Bottom of the lowest band, from local energies, in an orthorhombic lattice with space group Pcc2

A particle in the infinite continuum has H = −∇² + V, where

V = 2.5 C₁ + 2.5 C₂ − 3 C₃ + 2.5 C₄
C₁ = cos x
C₂ = cos y
C₃ = sin x sin y cos z
C₄ = sin 2x sin y sin z

The coordinates are the phases bᵢ·r of the cell's reciprocal basis, so ∇² = ∂x² + 1.5∂y² + 2∂z², with energies in units of ħ²b₁²/2m. Reciprocal vectors G = (h, j, l) have integer entries, and |G|² = h² + 1.5j² + 2l². Bound the least energy E₀, which is measured from V's mean.

Bounds are rounded outwards (lower ones down, upper ones up). Percentages come from the printed numbers.

Term by term V ≥ −(2.5×1 + 2.5×1 + 3×1 + 2.5×1) = −10.5, and subdividing the cell proves V ≥ v = −5.92. To improve on E₀ ≥ −5.92, write H = (∇ + ∇S)†·(∇ + ∇S) + ε, with S real and periodic. Here ε = V + ∇²S − |∇S|² is the local energy of exp(−S). The first term is nonnegative and annihilates exp(−S), so min ε ≤ E₀ ≤ max ε (Barta).

Build S from C₁, C₂, C₃ and C₄. Each symmetrized wave C below has −∇²C = tC, so its coefficient in ∇Cᵢ·∇Cⱼ is that in CᵢCⱼ times (tᵢ + tⱼ − t)/2.

wave | t | size at most
C₁ | 1 | 1
C₂ | 1.5 | 1
C₃ | 4.5 | 1
C₄ | 7.5 | 1
C₅ = cos x cos y | 2.5 | 1
C₆ = cos 2x | 4 | 1
C₇ = sin x sin y sin z | 4.5 | 1
C₈ = cos 2y | 6 | 1
C₉ = sin 2x sin y cos z | 7.5 | 1
C₁₀ = cos 2z | 8 | 1
C₁₁ = sin x sin 2y cos z | 9 | 1
C₁₂ = cos x sin 2z | 9 | 1
C₁₃ = cos 2x cos 2y | 10 | 1
C₁₄ = sin 2x sin 2y sin z | 12 | 1
C₁₅ = cos 2x cos 2z | 12 | 1
C₁₆ = sin 3x sin y sin z | 12.5 | 1
C₁₇ = cos 2y cos 2z | 14 | 1
C₁₈ = cos x cos 2y sin 2z | 15 | 1
C₁₉ = cos 4x | 16 | 1
C₂₀ = cos 3x sin 2z | 17 | 1
C₂₁ = cos 2x cos 2y cos 2z | 18 | 1
C₂₂ = cos 4x cos 2y | 22 | 1
C₂₃ = cos 3x cos 2y sin 2z | 23 | 1
C₂₄ = cos 4x cos 2z | 24 | 1
C₂₅ = cos 4x cos 2y cos 2z | 30 | 1

C₁² = 1/2 + (1/2) C₆, so |∇C₁|² = 1/2 − (1/2) C₆
C₁C₂ = C₅, so ∇C₁·∇C₂ = 0
C₁C₃ = (1/2) C₉, so ∇C₁·∇C₃ = −(1/2) C₉
C₁C₄ = (1/2) C₇ + (1/2) C₁₆, so ∇C₁·∇C₄ = C₇ − C₁₆
C₂² = 1/2 + (1/2) C₈, so |∇C₂|² = 3/4 − (3/4) C₈
C₂C₃ = (1/2) C₁₁, so ∇C₂·∇C₃ = −(3/4) C₁₁
C₂C₄ = (1/2) C₁₄, so ∇C₂·∇C₄ = −(3/4) C₁₄
C₃² = 1/8 − (1/8) C₆ − (1/8) C₈ + (1/8) C₁₀ + (1/8) C₁₃ − (1/8) C₁₅ − (1/8) C₁₇ + (1/8) C₂₁, so |∇C₃|² = 9/16 − (5/16) C₆ − (3/16) C₈ + (1/16) C₁₀ − (1/16) C₁₃ + (3/16) C₁₅ + (5/16) C₁₇ − (9/16) C₂₁
C₃C₄ = (1/8) C₁₂ − (1/8) C₁₈ − (1/8) C₂₀ + (1/8) C₂₃, so ∇C₃·∇C₄ = (3/16) C₁₂ + (3/16) C₁₈ + (5/16) C₂₀ − (11/16) C₂₃
C₄² = 1/8 − (1/8) C₈ − (1/8) C₁₀ + (1/8) C₁₇ − (1/8) C₁₉ + (1/8) C₂₂ + (1/8) C₂₄ − (1/8) C₂₅, so |∇C₄|² = 15/16 − (9/16) C₈ − (7/16) C₁₀ + (1/16) C₁₇ + (1/16) C₁₉ − (7/16) C₂₂ − (9/16) C₂₄ + (15/16) C₂₅

For S = s₁C₁ + s₂C₂ + s₃C₃ + s₄C₄, ε has mean −0.5 s₁² − 0.75 s₂² − 0.5625 s₃² − 0.9375 s₄², and its terms include C₁ times 2.5 − s₁, C₂ times 2.5 − 1.5 s₂, C₃ times −3 − 4.5 s₃ and C₄ times 2.5 − 7.5 s₄.

The coefficients 2.5, 5/3, −2/3 and 1/3 would make ∇²S cancel V. Tuned for a term-by-term estimate, S = 0.001 C₂ − 0.66 C₃ + 0.33 C₄ gives
ε = −0.3471195 + 2.5 C₁ + 2.4985 C₂ − 0.03 C₃ + 0.025 C₄ + 0.136125 C₆ + 0.142932 C₈ + 0.02041875 C₁₀ − 0.00099 C₁₁ + 0.081675 C₁₂ + 0.027225 C₁₃ + 0.000495 C₁₄ − 0.081675 C₁₅ − 0.14293125 C₁₇ + 0.081675 C₁₈ − 0.00680625 C₁₉ + 0.136125 C₂₀ + 0.245025 C₂₁ + 0.04764375 C₂₂ − 0.299475 C₂₃ + 0.06125625 C₂₄ − 0.10209375 C₂₅.
The waves add up to at most 6.669 in size, so E₀ ≥ −7.02, which is no better than v.

Tuned for the true minimum, S = 0.73 C₁ + 0.63 C₂ − 0.38 C₃ + 0.25 C₄ gives
ε = −0.70394375 + 1.77 C₁ + 1.555 C₂ − 1.29 C₃ + 0.625 C₄ + 0.311575 C₆ − 0.365 C₇ + 0.35990625 C₈ − 0.2774 C₉ + 0.01831875 C₁₀ − 0.3591 C₁₁ + 0.035625 C₁₂ + 0.009025 C₁₃ + 0.23625 C₁₄ − 0.027075 C₁₅ + 0.365 C₁₆ − 0.04903125 C₁₇ + 0.035625 C₁₈ − 0.00390625 C₁₉ + 0.059375 C₂₀ + 0.081225 C₂₁ + 0.02734375 C₂₂ − 0.130625 C₂₃ + 0.03515625 C₂₄ − 0.05859375 C₂₅.
At (π, π, 0), ε ≈ −3.33, and subdivision proves −3.38 ≤ ε ≤ 3.4 everywhere.

Since min ε is concave in S, it can be maximized numerically, and then proved by subdivision. The listed waves join S in order of their terms' sizes in the last ε above. The shortfall is measured from the upper end of −2.840 ≤ E₀ ≤ −2.839, which Ritz's method and a Schur complement give in 401 fully symmetric functions (the ground state is positive, so it has that symmetry).

waves in S | rounded coefficients of C₁, C₂, C₃, C₄ | E₀ ≥ | relative shortfall | time
C₁, C₂, C₃ and C₄ | 0.73, 0.63, −0.39, 0.25 | −3.373 | 19% | 0.2 s
+ C₇, C₁₆ | 0.91, 0.72, −0.40, 0.23 | −3.217 | 13% | 0.7 s
+ C₆, C₈, C₁₁ | 1.2, 0.89, −0.44, 0.20 | −3.082 | 8.6% | 1.4 s
+ C₉, C₁₄, C₂₀, C₂₁, C₂₃ | 1.1, 0.91, −0.47, 0.23 | −3.024 | 6.5% | 0.6 s
+ C₅, C₁₀, C₁₂, C₁₃, C₁₅, C₁₇, C₁₈, C₁₉, C₂₂, C₂₄, C₂₅ | 1.2, 0.89, −0.48, 0.23 | −2.943 | 3.7% | 0.9 s

Add one wave to C₁, C₂, C₃ and C₄ and optimize again, for six of the 21 others. C₇ with a rounded coefficient of −0.15 gives E₀ ≥ −3.222 (removing 28% of the shortfall), C₈ with 0.033 gives −3.315 (11%), C₉ with −0.031 gives −3.358 (2.8%) and C₁₆ with 0.035 gives −3.250 (23%). C₆ and C₁₁ each remove little or nothing.

Second-order perturbation theory gives −2.5²×(1/2)/1 − 2.5²×(1/2)/1.5 − 3²×(1/8)/4.5 − 2.5²×(1/8)/7.5 ≈ −5.563, which is provably too low, by about 96% of |E₀|.